Densest packings on the double hcp lattice that avoid given separations

The infinite double hcp lattice has sites (0,0,0), (0,0,2) of type A and (0,1,−1), (1,0,1) of type B, repeated with periods (1,1,0), (−1,2,0) and (0,0,4), with metric R² = x² + xy + y² + 2z². Each site has an occupation n = 0 or 1. Pairs fall into symmetry classes, and no two particles may form a pair of an excluded class.

class | R² | example | pairs per site
1′ | 3 | (0,0,0) to (1,1,0), A–A | 3/2
1″ | 3 | (1,0,1) to (0,2,1), B–B | 3/2
2 | 6 | (0,0,0) to (0,2,1), A–B | 3
3 | 8 | (0,0,0) to (0,0,2), A–A | 1/2
4″ | 9 | (0,1,−1) to (1,0,1), B–B, Δz = ±2 | 3/2
4‴ | 9 | (−2,0,1) to (1,0,1), B–B, Δz = 0 | 3/2

Bound the greatest density θ of this hard-core gas, over all configurations, when the excluded classes are {1′, 1″, 3}, {1′, 1″, 2, 3}, {1′, 1″, 2, 3, 4″} or {1′, 1″, 2, 3, 4″, 4‴}.

An inequality that holds in every state of a small cluster can be averaged over all the cluster's symmetry images. That makes it a linear constraint on θ = ⟨n⟩ and on each class's P = ⟨nᵢnⱼ⟩ in any configuration, periodic or not. Below, a, b, c, … are the values on a cluster's sites, in order, and brackets give the classes of their pairs. In terms of the densities on each type of site, θ = (θ_A + θ_B)/2.

Excluding {1′, 1″, 3}.
On the equilateral triangle a (2,−1,0), b (0,0,0), c (1,1,0) [types AAA; all pairs excluded], only one particle fits, so 1 − 3θ_A ≥ 0. Hence θ ≤ 2/3.
On the equilateral triangle a (1,0,1), b (2,1,1), c (0,2,1) [types BBB; all pairs excluded], only one particle fits, so 1 − 3θ_B ≥ 0. With the constraints so far, θ ≤ 1/3.
With particles only where 4x + 3z ≡ 0, 2, 5, 11 mod 12 (12-site cell, space group C2), θ = 1/3 is attained.

Excluding {1′, 1″, 2, 3}.
On the regular tetrahedron a (2,−1,0), b (0,0,0), c (1,1,0), d (1,0,1) [types AAAB; ab, ac, bc excluded; ad, bd, cd in a further class 1, with R² = 3], the integer N = a+b+c−d has ⟨N⟩ = 3θ_A − θ_B and ⟨N²⟩ = 3θ_A + θ_B − 6P₁, so N(N−1) ≥ 0 gives θ_B − 3P₁ ≥ 0. On the regular octahedron a (0,0,0), b (1,1,0), c (−1,2,0), d (1,0,1), e (−1,1,1), f (0,2,1) [types AAABBB; ab, ac, af, bc, be, cd, de, df, ef excluded; ad, ae, bd, bf, ce, cf in 1], N = a+b+c+d+e+f has ⟨N⟩ = 3θ_A + 3θ_B and ⟨N²⟩ = 3θ_A + 3θ_B + 12P₁, so (N−1)(N−2) ≥ 0 gives 1 − 3θ_A − 3θ_B + 6P₁ ≥ 0. Adding these two with weights 2 and 1 cancels P₁ and leaves 1 − 3θ_A − θ_B ≥ 0. With the constraints so far, θ ≤ 5/18.
On the regular tetrahedron a (0,0,0), b (0,−1,1), c (1,0,1), d (−1,1,1) [types ABBB; bc, bd, cd excluded; ab, ac, ad in 1], N = b+c+d−a has ⟨N⟩ = −θ_A + 3θ_B and ⟨N²⟩ = θ_A + 3θ_B − 6P₁, so N(N−1) ≥ 0 gives θ_A − 3P₁ ≥ 0. On the regular octahedron a (0,0,0), b (1,1,0), c (−1,2,0), d (1,0,1), e (−1,1,1), f (0,2,1) [types AAABBB; ab, ac, af, bc, be, cd, de, df, ef excluded; ad, ae, bd, bf, ce, cf in 1], N = a+b+c+d+e+f has ⟨N⟩ = 3θ_A + 3θ_B and ⟨N²⟩ = 3θ_A + 3θ_B + 12P₁, so (N−1)(N−2) ≥ 0 gives 1 − 3θ_A − 3θ_B + 6P₁ ≥ 0. Adding these two with weights 2 and 1 cancels P₁ and leaves 1 − θ_A − 3θ_B ≥ 0. With the constraints so far, θ ≤ 1/4.
With particles only at (0,0,0), (1,0,1), (1,1,2), (1,2,3), with periods (2,2,0), (−2,4,0), (0,0,4) (16-site cell, space group C2/c), θ = 1/4 is attained.

Excluding {1′, 1″, 2, 3, 4″}. The bound θ ≤ 1/4 still holds.
With the same packing, θ = 1/4 is attained.

Excluding {1′, 1″, 2, 3, 4″, 4‴}. The bound θ ≤ 1/4 still holds.
With the same packing, θ = 1/4 is attained.

excluded classes | sites in the largest cluster that the bound uses | upper bound | packing's density | gap relative to that density
{1′, 1″, 3} | 3 | 1/3 | 1/3 | 0
{1′, 1″, 2, 3} | 6 | 1/4 | 1/4 | 0
{1′, 1″, 2, 3, 4″} | 6 | 1/4 | 1/4 | 0
{1′, 1″, 2, 3, 4″, 4‴} | 6 | 1/4 | 1/4 | 0